Temple's bound for Li₂He₂H₃¹²⁺ as a piece of the triangular lattice

Nuclei 1–7, of charges 2, 2, 1, 1, 3, 3, 1, are fixed in the xy plane at (0,0), (0,4), (1,1), (1,3), (3,1), (3,3) and (4,2), with x in units of 0.25 and y in units of 0.25√3. An electron in ℝ³, at distances r₁, …, r₇ from them, has H = −½Δ − 2/r₁ − 2/r₂ − 1/r₃ − 1/r₄ − 3/r₅ − 3/r₆ − 1/r₇ in atomic units. We enclose its ground energy E from a trial function's mean ⟨H⟩ and variance σ².

Bounds are rounded outwards (lower ones down, upper ones up), and gaps come from the printed numbers. Each basis's ⟨H⟩ and Eckart's numerator are rounded up, and ρ and Eckart's denominator down.

The point group C₂v makes the sites within {1,2}, {3,4} and {5,6} equivalent. The distances, which the sums use unrounded, are
site | to 1 | to 2 | to 3 | to 4 | to 5 | to 6 | to 7 | others' charge/distance, summed | ⟨H⟩ in its 1s orbital
1 | 0 | 1.73 | 0.5 | 1.32 | 0.866 | 1.5 | 1.32 | 10.1 | −11.2
3 | 0.5 | 1.32 | 0 | 0.866 | 0.5 | 1 | 0.866 | 16.8 | −9.98
5 | 0.866 | 1.5 | 0.5 | 1 | 0 | 0.866 | 0.5 | 12.1 | −16.0
7 | 1.32 | 1.32 | 0.866 | 0.866 | 0.5 | 0.5 | 0 | 17.3 | −9.95

The ground state has no node, so the group leaves it unchanged, and all trial functions below are invariant too. If ρ is at most the next level of that symmetry, then ⟨(H−E)(H−ρ)⟩ ≥ 0, so E ≥ ⟨H⟩ − σ²/(ρ − ⟨H⟩) once ⟨H⟩ < ρ. Birman–Schwinger with N Sturmian shells on each of the 7 sites and a bounded tail certifies these floors under the first three such levels:
N | lowest | second | third | time
2 | −21.7 | −16.9 | −14.3 | 20 ms
4 | −18.2 | −12.7 | −10.1 | 20 ms
6 | −17.8 | −12.4 | −9.59 | 60 ms
8 | −17.8 | −12.3 | −9.53 | 0.2 s
12 | −17.69 | −12.23 | −9.501 | 2.2 s
So take ρ = −12.3.

As a first trial function u, add up
−e^(−1.2rᵢ²) + e^(−10rᵢ²) for i = 1,2;
e^(−1.2rᵢ²) + 3e^(−10rᵢ²) for i = 3,4;
2e^(−1.2rᵢ²) + 10e^(−10rᵢ²) for i = 5,6;
−e^(−1.2r₇²) + 5e^(−10r₇²).
With T = −½Δ and V = T − H, normalized u has ⟨T⟩ = 5.23, ⟨V⟩ = 22.20, ‖Tu‖² = 88.1, 2⟨Tu,Vu⟩ = 331.4 and ⟨V²⟩ = 572.8. So ⟨H⟩ is in [−16.98, −16.97] and σ² = ‖Hu‖² − ⟨H⟩² ≈ 88.1 − 331.4 + 572.8 − 288.2, from unrounded integrals, is at most 41.4, which gives E ≥ −16.98 − 41.4/4.67 ≥ −25.9.

Now give each site Gaussians with exponents 0.25×2.5ʲ, j = 0–31 for s, 1–10 for p, 1–6 for d and 2–4 for f, and keep their combinations of that symmetry; the interval integrals take 14 s. Temple uses the Ritz vector, and Lehmann's bound is Temple's maximized over the basis, which grows in j or in angular momentum, whichever gives the smaller σ². The split is the percentage of σ² within 0.04 of a site, from 0.04 to 0.4, and beyond 0.4 (uncertified).
basis | size | ⟨H⟩ | σ² ≤ | split | Temple | Lehmann | its gap/(−E)
s, j≤3 | 16 | −17.11 | 29.3 | 38/52/10 | −23.3 | −21.4 | 24%
s, j≤6 | 28 | −17.49 | 18.5 | 76/19/5 | −21.1 | −19.8 | 13%
s, j≤10 | 44 | −17.507 | 5.73 | 54/31/15 | −18.61 | −18.39 | 5.0%
s, j≤15 | 64 | −17.507 | 2.98 | 11/60/29 | −18.08 | −18.00 | 2.8%
sp, j≤15 | 134 | −17.6678 | 0.449 | 70/17/13 | −17.752 | −17.745 | 0.44%
sp, j≤20 | 154 | −17.6678 | 0.167 | 20/46/34 | −17.699 | −17.696 | 0.16%
spd, j≤20 | 220 | −17.67093 | 0.0411 | 78/14/8 | −17.6786 | −17.6780 | 0.040%
spd, j≤25 | 240 | −17.67093 | 0.0126 | 30/44/26 | −17.6733 | −17.6728 | 0.011%
spdf, j≤25 | 282 | −17.671011 | 0.00476 | 69/21/10 | −17.67190 | −17.67184 | 0.0047%
spdf, j≤31 | 306 | −17.671011 | 0.00176 | 16/58/26 | −17.67134 | −17.67129 | 0.0016%
In the last row Temple's bound is 0.00176/5.37 ≈ 0.00033 under ⟨H⟩, and beats the Sturmian floor −17.69.

Raising the top exponent from 2.3×10⁷ to 2.2×10⁹ divides σ² by 3.3 and lifts Temple's bound by 0.0053, while the unrounded ⟨H⟩ moves by less than 10⁻⁹. A missing cusp costs variance in proportion to (charge × ψ)² at the site. The best ψ has |ψ| = 0.26 at {1,2}, |ψ| = 0.78 at {3,4}, |ψ| = 2.1 at {5,6} and |ψ| = 1.2 at {7}, which, counting every site, predicts shares of 1%, 1%, 96% and 2%; within 0.04 of the sites, the row spd, j≤20 has 1%, 2%, 95% and 2%. In the row s, j≤6, Lehmann's vector cuts Temple's error, measured from −17.671011, 1.6-fold although only 63% of it is the wanted state; 35% is the last row's second Ritz state, at −12.2.

Leaving out some of the 306 functions moves the two unrounded bounds as follows:
left out | ⟨H⟩ rises by | Lehmann falls by
j>10 | 4.8×10⁻⁵ | 0.40
exponents up to 0.625 | 9.3×10⁻⁶ | 4.9×10⁻⁵
p | 0.0026 | 0.033
d | 0.00036 | 0.0045
f | 7.8×10⁻⁵ | 0.00090
those on {1,2} | 0.0016 | 0.0050
those on {3,4} | 0.0046 | 0.039
those on {5,6} | 0.19 | 0.76
those on {7} | 0.0044 | 0.051

With ρ = −16.9 from N = 2, Temple's last gap would be 0.0023 in place of 0.00033. Ignoring symmetry, ρ couldn't exceed the first excited level, about −14.78 (uncertified), which would widen the gap at least 1.8-fold. Lehmann's method with two levels under ρ = −9.51 gives E ≥ −17.67120. Its floor for the second level of this symmetry, with the second Ritz value, puts that level in [−12.21272, −12.21250], which is [5.45829, 5.45870] above E. By Eckart's inequality, at most (⟨H⟩ − E)/(ρ − E) ≤ 0.00019/5.37 ≤ 3.6×10⁻⁵ of the last Ritz vector's squared norm lies outside the true state. Altogether −17.6712 ≤ E ≤ −17.671011.